The one-dimensional exponential model of H–He–H

Four electrons on a continuous line repel by w(r) = exp(−r/3), in atomic units. Fixed nuclei of charges 1, 2 and 1 at x = −1.75, −0.25 and 1.75 attract each with v(x) = −exp(−|x + 1.75|/3) − 2 exp(−|x + 0.25|/3) − exp(−|x − 1.75|/3). E is the lowest singlet. Nuclear repulsion is not included.

Bounds, including those on v, orbital energies and Onsager's cost, are rounded outwards (lower ones down, upper ones up). Gaps and the percentage recovered come from the printed numbers.

Cutting the line at ±12 with Neumann conditions can only lower E, and v ≥ −0.083 outside. With one, two, three or four electrons out there, their repulsion dropped and the rest bounded as below, the energy is at least −5.458 − 0.083 = −5.541, −4.497 − 2 × 0.083 = −4.663, −2.604 − 3 × 0.083 = −2.853 or −4 × 0.083 = −0.332. So a lower bound for |x| < 12 holds on the whole line, up to −5.541.

At the nuclei, v(−1.75) = −1 − 2 exp(−0.5) − exp(−7/6) = −2.524, v(−0.25) = −exp(−0.5) − 2 − exp(−2/3) = −3.120 and v(1.75) = −exp(−7/6) − 2 exp(−2/3) − 1 = −2.338. Inside the cuts, orbitals 1 to 6 have energies of at least −2.604, −1.998, −1.535, −1.090, −0.787, −0.528. Dropping w gives E ≥ −2 × 2.604 − 2 × 1.998 = −9.204.

Onsager: w is positive definite, so the four electrons with countercharges 1.1, 1.1 and 1.1 at −1.75, −0.25 and 1.75 have energy ≥ 0, self-terms included. In place of their repulsion, v becomes 0.1 exp(−|x + 1.75|/3) − 0.9 exp(−|x + 0.25|/3) + 0.1 exp(−|x − 1.75|/3), at a cost of ½(4 + 1.1² + 1.1² + 1.1²)w(0) + 1.21w(1.5) + 1.21w(2) + 1.21w(3.5) ≤ 5.547. The new levels inside the cuts give E ≥ −2 × 0.474 − 2 × 0.173 − 5.547 = −6.841, recovering 72% of w's effect (about 3.28).

A preliminary trial state gives E ≤ −5.91. Bazley's inequality w ≥ P[P(w + c)⁻¹P]⁻¹P − c holds for any projection P and shift c > 0. If P keeps the orbital products with energy under the cutoff −5.91 + 6c, all others stay at or above −5.91, and a finite matrix gives the bound. Projected singly, the pairs in the orbitals (1,1,2,2), even or odd under exchange, would trade means for harmonic means:
pair | number | ⟨w⟩ | 1/⟨1/(w + 0.1)⟩ − 0.1
(1,1) even | 1 | 0.736 | 0.695
(1,2) odd | 3 | 0.606 − 0.094 ≈ 0.512 | 0.475
(1,2) even | 1 | 0.606 + 0.094 ≈ 0.700 | 0.651
(2,2) even | 1 | 0.579 | 0.483
First order is about −9.204 + 0.736 + 3 × 0.512 + 0.700 + 0.579 ≈ −5.653. The cutoff −5.31 keeps 195 singlets and gives −5.928. The best trial state's main configurations in the first eight orbitals have these uncertified weights.
orbitals | energy | in that matrix's lowest state | in the best trial state
(1,1,2,2) | −2 × 2.604 − 2 × 1.998 = −9.204 | 0.6696 | 0.6668
(1,1,2,4) | −2 × 2.604 − 1.998 − 1.090 = −8.296 | 0.1973 | 0.1985
(1,2,2,3) | −2.604 − 2 × 1.998 − 1.535 = −8.135 | 0.0687 | 0.0692
(1,1,3,3) | −2 × 2.604 − 2 × 1.535 = −8.278 | 0.0327 | 0.0330
(1,1,4,4) | −2 × 2.604 − 2 × 1.090 = −7.388 | 0.0065 | 0.0066
(1,1,2,6) | −2 × 2.604 − 1.998 − 0.528 = −7.734 | 0.0061 | 0.0060
(1,1,3,5) | −2 × 2.604 − 1.535 − 0.787 = −7.530 | 0.0053 | 0.0053
all others | – | 0.0138 | 0.0146

Rayleigh–Ritz with walls at ±12 gives upper bounds, and gaps are relative to w's effect, 3.28.
c | cutoff | Neumann states | lower | upper | gap | time
0.1 | −5.31 | 195 | −5.9275 | −5.9222 | 0.16% | 0.21 s
0.3 | −4.11 | 595 | −5.9250 | −5.9225 | 0.076% | 0.46 s
0.5 | −2.91 | 1479 | −5.9241 | −5.9227 | 0.043% | 3.7 s
With fewer states, Neumann cuts at ±3 give −6.156 inside but only −7.866 outside, and walls there give −5.382. Neumann cuts at ±7 give −5.927 inside and −5.897 outside, and walls there give −5.921. Altogether −5.9241 ≤ E ≤ −5.9227.

Moving the three nuclei gives:
spacings | nuclear repulsion | that plus E
0.5, 1 | 2w(0.5) + 2w(1) + w(1.5) = 3.7326 | [−2.8026, −2.7995]
1, 1.5 | 2w(1) + 2w(1.5) + w(2.5) = 3.0807 | [−3.1774, −3.1745]
1.5, 2 | 2w(1.5) + 2w(2) + w(3.5) = 2.551299 | [−3.3729, −3.3714]
2, 2.5 | 2w(2) + 2w(2.5) + w(4.5) = 2.1192 | [−3.4606, −3.4576]
3, 3.5 | 2w(3) + 2w(3.5) + w(6.5) = 1.4731 | [−3.4970, −3.4944]
The total falls at each step outwards.